Exact dimer ground states of a spin-(2, 2, ½, ½) chain with two dimers per cell

Each cell n ∈ ℤ has spins aₙ, bₙ, cₙ and dₙ of lengths 2, 2, ½ and ½ (ħ = 1), in that order. With Tₙ = aₙ + bₙ and Uₙ = cₙ + dₙ,

H = D + λV, D = Σₙ [0.5 Tₙ² + 0.5 Uₙ²], V = Σₙ [dₙ·Tₙ₊₁ + aₙ·Uₙ + aₙ₊₁·Uₙ + cₙ₊₁·Uₙ].

Singlets on these dimers have energy 0. Bracket the range −λ₋ ≤ λ ≤ λ₊ in which no state is lower.

Bounds are rounded outwards (lower ones down, upper ones up), but values after ≈ are rounded to the nearest. Percentages come from the printed bounds.

If C is a spin, or a sum of spins, outside a dimer of total spin T, and has length at most ℓ, then −r T²/2 ≤ C·T ≤ ℓ T²/2, with r = 1 for ℓ = ½ and ℓ + 1 otherwise, the triplet being the worst case. H ≥ 0 as long as each dimer's term in D pays for its terms in λV.

For λ > 0, the terms of V, grouped by dimer, obey dₙ₋₁·Tₙ ≥ −Tₙ²/2 and (aₙ + aₙ₊₁ + cₙ₊₁)·Uₙ ≥ −(11/2) Uₙ²/2, so λ₊ ≥ 2/11. H is also the sum of the translates of

0.5 T₂² + 0.3 U₁² + 0.2 U₂² + λ[d₁·T₂ + a₂·U₂ + a₂·U₁ + c₂·U₁],

which on c₁…d₂ first turns negative at |λ| = 0.6174 for total spin 0, 0.3289 for 1, 0.3847 for 2 and 1.0360 for 3 (and no sooner for any other), so λ₊ ≥ 0.328.

Any state with ⟨λV⟩ < 0 wins once |λ| > ⟨D⟩/|⟨V⟩|. Trial states that gained little or nothing are left out. As a product state that repeats every two cells, couple b₁ + c₁ (spin 5/2) with a₁ to total spin ½, pointing up, so that ⟨a₁·b₁⟩ = −28/5, ⟨a₁·c₁⟩ = −7/5, ⟨bᶻ₁⟩ = 14/15, ⟨cᶻ₁⟩ = 7/30 and ⟨aᶻ₁⟩ = −2/3; couple d₁ + b₂ (spin 5/2) with a₂ to total spin ½, pointing up, so that ⟨d₁·a₂⟩ = −7/5, ⟨a₂·b₂⟩ = −28/5, ⟨dᶻ₁⟩ = 7/30, ⟨bᶻ₂⟩ = 14/15 and ⟨aᶻ₂⟩ = −2/3; couple c₂ with d₂ to a singlet, so that ⟨c₂·d₂⟩ = −3/4. Per cell this has ⟨D⟩ = 361/450 and ⟨V⟩ = −79/45, so λ₊ ≤ 361/790 ≈ 0.4570. The best state of a finite run, with singlets elsewhere, gives λ₊ ≤ 0.3857 on a₁…b₂ (total spin 1) and 0.3703 on a₁…d₂ (1). Matrix-product states of bond dimension χ give λ₊ ≤ 0.8677/2.3638 ≤ 0.3671 (χ = 8), 0.6464/1.8050 ≤ 0.3582 (χ = 16) and 0.6022/1.6909 ≤ 0.3562 (χ = 32). The shares printed above for c₁…d₂ are rounded, so its optimized bound below is higher. Sharing each term among its copies in a cluster, equally or optimally, gives these lower bounds on λ₊:

best cluster tried of each length | equal shares | optimized | short of 0.3562 by | time
c₁…d₂ | 0.310 | 0.329 | 7.6% | 0.05 s
b₁…d₂ | 0.310 | 0.329 | 7.6% | 0.1 s
c₁…b₃ | 0.256 | 0.330 | 7.4% | 5 s

So 0.33 ≤ λ₊ ≤ 0.3562. The lower bound comes from the row c₁…b₃, and the upper from the state with χ = 32, by separate certificates that are not printed.

For λ < 0, the terms of −V, grouped by dimer, obey −dₙ₋₁·Tₙ ≥ −(1/2) Tₙ²/2 and −(aₙ + aₙ₊₁ + cₙ₊₁)·Uₙ ≥ −(9/2) Uₙ²/2, so λ₋ ≥ 2/9. H is also the sum of the translates of

0.5 T₂² + 0.25 U₁² + 0.25 U₂² + λ[d₁·T₂ + a₂·U₂ + a₂·U₁ + c₂·U₁],

which on c₁…d₂ first turns negative at |λ| = 0.4046 for total spin 1, 0.3542 for 2, 0.5761 for 3 and 0.8945 for 4 (and no sooner for any other), so λ₋ ≥ 0.354.

As a product state that repeats every cell, couple a₁ + d₁ (spin 5/2) with b₁ to total spin ½, pointing up, so that ⟨a₁·b₁⟩ = −28/5, ⟨b₁·d₁⟩ = −7/5, ⟨aᶻ₁⟩ = 14/15, ⟨dᶻ₁⟩ = 7/30 and ⟨bᶻ₁⟩ = −2/3; point c₁ up. Per cell this has ⟨D⟩ = 19/15 and ⟨V⟩ = 129/50, so λ₋ ≤ 190/387 ≈ 0.4910. Finite runs give λ₋ ≤ 0.4748 on a₁…b₂ (total spin 1) and 0.4510 on a₁…d₂ (1). Matrix-product states give λ₋ ≤ 1.4969/3.9397 ≤ 0.38 (χ = 4), 1.3480/3.6817 ≤ 0.3662 (χ = 8) and 1.3388/3.6645 ≤ 0.3654 (χ = 16). Clusters give these lower bounds on λ₋:

best cluster tried of each length | equal shares | optimized | short of 0.3654 by | time
c₁…d₂ | 0.354 | 0.354 | 3.1% | 0.07 s
b₁…d₂ | 0.354 | 0.354 | 3.1% | 0.1 s
c₁…b₃ | 0.3059 | 0.3562 | 2.5% | 4 s

So 0.3562 ≤ λ₋ ≤ 0.3654. The lower bound comes from the row c₁…b₃, and the upper from the state with χ = 16, by separate certificates that are not printed.